Stability against breakup of charges (−1, +2, +1, −2) of masses (3, 2, 1, 1) in a plane

Four point charges move in a continuous plane, with H = Σ pᵢ²/2mᵢ + Σᵢ<ⱼ qᵢqⱼ/rᵢⱼ and ħ = 1. Particles 1 to 4 have charges −1, +2, +1, −2 and masses 3, 2, 1, 1. E is the bottom of the spectrum, at zero total momentum. Labels such as 12 name groups of particles. Is there a bound state, and by how much?

All bounds are rounded outwards (lower ones down, upper ones up), with T and the required −V rounded up. Percentages come from the printed numbers and, except the first trial function's, are rounded down.

By the HVZ theorem the continuum starts at the lowest breakup into two fragments. A trial energy proves binding only against lower bounds on those. A fragment with no attraction counts as 0, and a pair with attraction −g/r and ν = 1/mᵢ + 1/mⱼ has −2g²/ν. Triples are bounded below by a verified local energy (Barta) or by their pairs. Upper bounds come from Gaussians or from their own breakups. Rounded outwards:
12: g = 2, ν = 5/6, energy −9.6
13: g = 1, ν = 4/3, energy −1.5
24: g = 4, ν = 1.5, energy [−21.3334, −21.3333]
34: g = 2, ν = 2, energy −4
123: [−9.6144, −9.6000], not shown to be below its pair 12
124: [−21.8324, −21.6911], at least 1.6% below its pair 24
134: [−4.0062, −4.0000], not shown to be below its pair 34
234: [−21.3956, −21.3333], not shown to be below its pair 24

The breakups are:
fragments | their charges | energy
13 + 24 | 0, 0 | [−22.8334, −22.8333]
124 + 3 | −1, +1 | [−21.8324, −21.6911]
234 + 1 | +1, −1 | [−21.3956, −21.3333]
12 + 34 | +1, −1 | −13.6
123 + 4 | +2, −2 | [−9.6144, −9.6000]
134 + 2 | −2, +2 | [−4.0062, −4.0000]
14 + 23 | −3, +3 | 0
The lowest is 13 + 24.

A first trial function is exp(−Σ aᵢⱼrᵢⱼ²), with a₁₂ = 0.061, a₁₃ = 0.87, a₂₄ = 11, a₃₄ = 0.011 and the rest zero. Its kinetic energy is Σaν ≈ (0.061 × 5/6 + 0.87 × 4/3 + 11 × 1.5 + 0.011 × 2) ≈ 17.73. Each ⟨1/r⟩ is √(2π/Ω), where Ω is the pair's resistance in a network of conductances aᵢⱼ: Ω₁₂ = 13.92, Ω₁₃ = 1.137, Ω₁₄ = 13.98, Ω₂₃ = 14.71, Ω₂₄ = 0.09083, Ω₃₄ = 14.77. The potential energy is −2 × 0.6718 − 2.351 + 2 × 0.6704 + 2 × 0.6536 − 4 × 8.317 − 2 × 0.6522 ≈ −35.62. The total, about −17.89, is 22% short of −22.8334.

Sums of such Gaussians, with every aᵢⱼ locally optimized as a random search adds terms, under a growing cap on their widths, give in ball arithmetic the upper bounds U. Margins are relative, and rounded down.
Gaussians | U | margin below −22.8334 | seconds
1 | −17.92 | −21.6% | 0.07
3 | −22.22 | −2.69% | 0.2
8 | −22.74 | −0.410% | 0.6
20 | −23.1980 | 1.59% | 1.4
60 | −23.3612 | 2.31% | 3.1
200 | −23.3808 | 2.39% | 14

U first passes −22.8334 with 20 Gaussians. The system is bound, by at least 0.547. A separate splitting of H into triples gives E ≥ −24.710, so the binding energy is at most 1.88.

In the last trial state (⟨1/r⟩ is rounded so as to raise the energy, and ⟨r⟩ is uncertified):
pairs | qᵢqⱼ | ⟨1/r⟩ | ⟨r⟩ | ⟨r⟩ of the pair alone
12 | −2 | 4.7965 | 0.514 | 0.208
13 | −1 | 2.9513 | 0.647 | 0.667
14 | +2 | 3.1321 | 0.566 | –
23 | +2 | 2.1440 | 0.779 | –
24 | −4 | 9.9731 | 0.207 | 0.188
34 | −2 | 2.4383 | 0.777 | 0.500
Its potential energy is thus V ≤ −46.761, and its kinetic energy is found to be T ≤ 4.0865/m₁ + 15.508/m₂ + 1.3157/m₃ + 12.950/m₄. For other masses the same state, best dilated, gives E ≤ −V²/(4T). That proves binding if it's below each breakup whose fragments don't have opposite charges, since a 1/r tail binds any that do. For example:
change | T | E ≤ | those breakups ≥ | verdict
m₁ × 0.8 | 23.723 | −23.042 | −22.746 (13 + 24) | bound
m₁ × 1.25 | 23.110 | −23.654 | −22.913 (13 + 24) | bound
m₂ × 0.8 | 25.321 | −21.588 | −21.193 (13 + 24) | bound
m₂ × 1.25 | 21.832 | −25.038 | −24.358 (13 + 24) | bound
m₃ × 0.8 | 23.711 | −23.054 | −22.597 (13 + 24) | bound
m₃ × 1.25 | 23.119 | −23.644 | −23.099 (13 + 24) | bound
m₄ × 0.8 | 26.620 | −20.535 | −19.786 (13 + 24) | bound
m₄ × 1.25 | 20.792 | −26.291 | −26.116 (13 + 24) | bound
At the original masses it's enough that −V ≥ 46.213 > √(4 × 23.382 × 22.8334). The repulsions add up to at most 10.56 and can only raise thresholds, so they could all be 5.1% stronger.